When does the well e^(−r) + 4r²e^(−4r) first bind in the s wave? Pointwise and averaged bounds

Take H = −∇² − g v(r) (ħ = 1, mass ½) in the continuum in three dimensions, with v(r) = e^(−r) + 4r²e^(−4r). Bound states with ℓ = 0 appear at g = g₁, g₂, …. Write the radial function at zero energy as f/r, and bound g₁ by iterating from f₀ = 1 − e^(−2r). Compare the start 1 − e^(−3r), and the case of v multiplied by e^(−r).

Bounds are rounded outwards (lower ones down, upper ones up), and Temple's parameter ρ is rounded down. Errors and gaps come from the printed numbers.

Let h = Gf be the bounded solution of −h″ = v f with h(0) = 0. G has a positive kernel and eigenvalues 1/gⱼ, so g₁ lies between the extremes of f/Gf for any positive f (Collatz–Wielandt). Put fₙ₊₁ = Gfₙ.

v f₀ = e^(−r) − e^(−3r) + 4r²e^(−4r) − 4r²e^(−6r)
f₁ = 833/864 − e^(−r) + e^(−3r)/9 − (3/32 + r/4 + r²/4)e^(−4r) + (1/54 + 2r/27 + r²/9)e^(−6r)
f₀/f₁ has its minimum 1/(833/864) = 864/833 ≈ 1.0372 at r = ∞, and has its maximum, from the slopes, 2/(163/216) = 432/163 ≈ 2.6503 at r = 0. Then f₂, f₃ and f₄ are found in the same way, but not written out.

G is symmetric, so aᵢ₊ⱼ = ∫₀^∞ v fᵢ fⱼ dr depends only on i + j, and each aₖ/aₖ₊₁ is a Rayleigh quotient above g₁.
a₀ = 1 − 2/3 + 1/8 + 1/5 − 2/27 + 1/64 = 5183/8640 ≈ 0.5998843
a₁ ≈ 0.4343858, a₀/a₁ ≈ 1.380994
a₂ ≈ 0.3252527, a₁/a₂ ≈ 1.335533
a₃ ≈ 0.2450434, a₂/a₃ ≈ 1.327327
a₄ ≈ 0.1848294, a₃/a₄ ≈ 1.325782

Temple's inequality needs a number ρ ≤ g₂. Here Tr G = ∫ r v dr = 35/32 = 1.09375, so g₁ ≤ a₁/a₂ ≤ 1.336 gives g₂ ≥ 1/(35/32 − 1/1.336) ≥ 2.89. With ρ = 2.89, g₁ ≥ (ρaₖ₊₁ − aₖ)/(ρaₖ₊₂ − aₖ₊₁) if the numerator is positive, and k = 0 gives about 0.655491/0.505594. The row for fₙ gives the extremes of fₙ₋₁/fₙ, and then Temple's lower and Rayleigh's upper bound from the unrounded moments up to a₂ₙ, each pair with its relative gap.

iterate | least ratio | greatest | gap/g₁ | Temple | Rayleigh | gap/g₁
f₁ | 1.03 | 2.66 | 123% | 1.296 | 1.336 | 3.0%
f₂ | 1.262 | 1.46 | 15% | 1.32447 | 1.32579 | 0.10%
f₃ | 1.312 | 1.346 | 2.6% | 1.325381 | 1.325430 | 0.0037%
f₄ | 1.3228 | 1.3292 | 0.48% | 1.3254145 | 1.32541631 | 0.00014%

A validated node count gives 1.325415798 < g₁ < 1.325415799, and g₂ ≈ 6.864. Measured from the middle of that interval, the last step divided the least ratio's error by 5.1 and Rayleigh's by 28. Knowing g₂ ≥ 6.86 would raise Temple's bound at f₂ to 1.3254114, and cut its error from 0.071% to 0.00033%.

Starting instead from f₀ = 1 − e^(−3r):
v f₀ = e^(−r) − (1 − 4r²)e^(−4r) − 4r²e^(−7r)
f₁ = 78465/76832 − e^(−r) − (1/32 + r/4 + r²/4)e^(−4r) + (24/2401 + 16r/343 + 4r²/49)e^(−7r)
f₀/f₁ has its minimum 1/(78465/76832) = 76832/78465 ≈ 0.97919 at r = ∞, and has its maximum, from the slopes, 3/(2337/2744) = 2744/779 ≈ 3.5225 at r = 0. Then f₂ is found in the same way, but not written out.
a₀ = 1 − 1/2 + 1/8 + 1/7 − 16/343 + 1/125 = 250119/343000 ≈ 0.7292099
a₁ ≈ 0.5089959, a₀/a₁ ≈ 1.432644
a₂ ≈ 0.3786956, a₁/a₂ ≈ 1.344077
So a₁/a₂ gives g₁ ≤ 1.345, an error of 1.5% instead of 0.80%, and f₁/f₂ lies between 1.245 and 1.51, a gap of 20% instead of 15%.

For v multiplied by e^(−r), from f₀ = 1 − e^(−2r):
v f₀ = e^(−2r) − e^(−4r) + 4r²e^(−5r) − 4r²e^(−7r)
f₁ = 5183859/24010000 − e^(−2r)/4 + e^(−4r)/16 − (24/625 + 16r/125 + 4r²/25)e^(−5r) + (24/2401 + 16r/343 + 4r²/49)e^(−7r)
f₀/f₁ has its minimum 1/(5183859/24010000) = 24010000/5183859 ≈ 4.6317 at r = ∞, and has its maximum, from the slopes, 2/(49851/171500) = 343000/49851 ≈ 6.8805 at r = 0. Then f₂ is found in the same way, but not written out.
a₀ = 1/2 − 1/2 + 8/125 + 1/6 − 16/343 + 8/729 = 12189377/62511750 ≈ 0.1949934
a₁ ≈ 0.039179004, a₀/a₁ ≈ 4.976986
a₂ ≈ 0.0079058057, a₁/a₂ ≈ 4.955726
a₃ ≈ 0.0015964213, a₂/a₃ ≈ 4.952205
a₄ ≈ 0.00032240597, a₃/a₄ ≈ 4.951587
Tr G = 721/2500 = 0.2884 and g₁ ≤ a₁/a₂ ≤ 4.956 allow ρ = 11.5. Temple's quotient at f₂ is about 0.01045304/0.002111247, so the moments give 4.95112 ≤ g₁ ≤ 4.95159, while f₁/f₂ lies between 4.878 and 5.12. These gaps are 0.0095% and 4.9% of the node count's g₁ ≈ 4.9515.